Random isotopes in a harmonic edge-centred honeycomb lattice: the zero-point energy

Atoms of mass 1 on the infinite edge-centred honeycomb lattice (A sites at the corners of hexagons and B sites on their edges) have one displacement x each. An A site (2/5 of all) has 3 neighbours, and a B site has 2 neighbours. A bond costs ½K(x_i − x_j)², with K = 1. Independently, with probability 2/3, each A atom has its mass multiplied by 1/4.
Bound the quantum ground-state energy per atom, e, with ħ = 1.

Bounds and ranges, including those in percent, are rounded outwards (lower ends down, upper ends up). Gaps and other percentages come from the printed bounds.

Let ξ = 1 or 4 be the factor on an A atom's inverse mass, so that ξ_k = ⟨ξᵏ⟩ = 3, 11, 43, 171. With D the force-constant matrix in mass-weighted coordinates, e = ½ tr √D per atom. This is 0.7151529 to 0.7151989 if every ξ = 1, and 1.0464131 to 1.0464694 if every ξ = 4. It is jointly concave in the ξ's and, as a trace norm, jointly convex in their square roots. By Jensen's inequality, the uniform crystal with ξ = 3 gives e ≤ 0.956429, and that with ξ = 25/9 = ⟨√ξ⟩² gives e ≥ 0.934504. With Φ the force constants, D has the spectrum of D′ = √Φ M⁻¹ √Φ, which is linear in the ξ's. Raising one ξ lowers D′^(−1/2), and with it the slope of e in any other, so e is also concave in the probability. Two pure domains thus give e ≥ 1/3 × 0.7151529 + 2/3 × 1.0464131 ≥ 0.935993.

At most μ₀ = 1 mode per atom can have ω > 0. The moments μ_k = tr Dᵏ per atom are sums over closed walks on the atoms. Staying has the weight 3/m on A and 2/m on B, and stepping along a bond −K/m. Using one A atom j times brings a factor ξ_j:
μ₁ = 1.2 + 1.2ξ₁ = 4.8
μ₂ = 2.4 + 2.4ξ₁ + 3.6ξ₂ = 49.2
μ₃ = 4.8 + 7.2ξ₁ + 10.8ξ₂ + 10.8ξ₃ = 609.6
μ₄ = 9.6 + 19.2ξ₁ + 36ξ₂ + 2.4ξ₁² + 43.2ξ₃ + 32.4ξ₄ = 7882.8

Now 2e sums ω over the modes, and μ_k sums ω²ᵏ. By Hölder's inequality, e ≤ ½√(μ₀μ₁) ≤ 1.0955 and e ≥ ½√(μ₁³/μ₂) ≥ 0.7496. Polynomials that are nonnegative for ω ≥ 0 and have no odd power beyond ω, summed over the modes, do better:
(ω − 1.5)²(ω − 3.5)²(ω² + 10ω + 30.25) = ω⁶ − 34.25ω⁴ + 576.4375ω² − 1312.5ω + 833.765625 ≥ 0, so 2625e ≤ 833.765625μ₀ + 576.4375μ₁ − 34.25μ₂ + μ₃, or e ≤ 0.9620.
ω(ω − 1.5)²(ω − 3.5)²(484ω³ + 4840ω² + 16741ω + 21000) = 484ω⁸ − 14477ω⁶ + 143545.75ω⁴ − 641076.1875ω² + 578812.5ω ≥ 0, so 1157625e ≥ 641076.1875μ₁ − 143545.75μ₂ + 14477μ₃ − 484μ₄, or e ≥ 0.8851.

Such polynomials with n double roots need the moments up to μ_2n, and the best roots are Gauss nodes. The moments are exact, from an expansion in the fluctuations of ξ with the listed number of terms.
n | μ_2n/μ_(2n−1) | terms | e ≥ | e ≤ | gap/upper bound | seconds from n − 1 to n
2 | 12.9 | 17 | 0.894 | 0.958 | 6.7% | 0.002
3 | 13.1 | 47 | 0.913 | 0.944 | 3.3% | 0.002
4 | 13.2 | 96 | 0.9242 | 0.9410 | 1.8% | 0.002
5 | 13.2 | 228 | 0.9297 | 0.9378 | 0.86% | 0.002
6 | 13.2 | 442 | 0.9321 | 0.9375 | 0.58% | 0.004
8 | 13.3 | 1874 | 0.93405 | 0.93666 | 0.28% | 0.007
10 | 13.3 | 7592 | 0.93501 | 0.93637 | 0.15% | 0.02
12 | 13.4 | 30070 | 0.93553 | 0.93627 | 0.079% | 0.08
14 | 13.4 | 116060 | 0.93571 | 0.93621 | 0.053% | 0.4
16 | 13.5 | 446298 | 0.935805 | 0.936174 | 0.039% | 2
The moments haven't caught up with the lower bound from uniform crystals, and 0.935993 ≤ e ≤ 0.936174.

The random mixture lies at most 0.020% above two pure domains. At other probabilities, with n = 15 or the domains for the lower bound:
probability | μ₁ | μ₂ | e ≥ | e ≤ | excess over domains
0.1 | 2.76 | 14.52 | 0.748278 (domains) | 0.748445 | at most 0.023%
0.25 | 3.3 | 23.7 | 0.797967 (domains) | 0.798163 | at most 0.025%
0.5 | 4.2 | 39 | 0.880783 (domains) | 0.880988 | at most 0.024%
0.75 | 5.1 | 54.3 | 0.963598 (domains) | 0.963782 | at most 0.020%
0.9 | 5.64 | 63.48 | 1.013287 (domains) | 1.013443 | at most 0.016%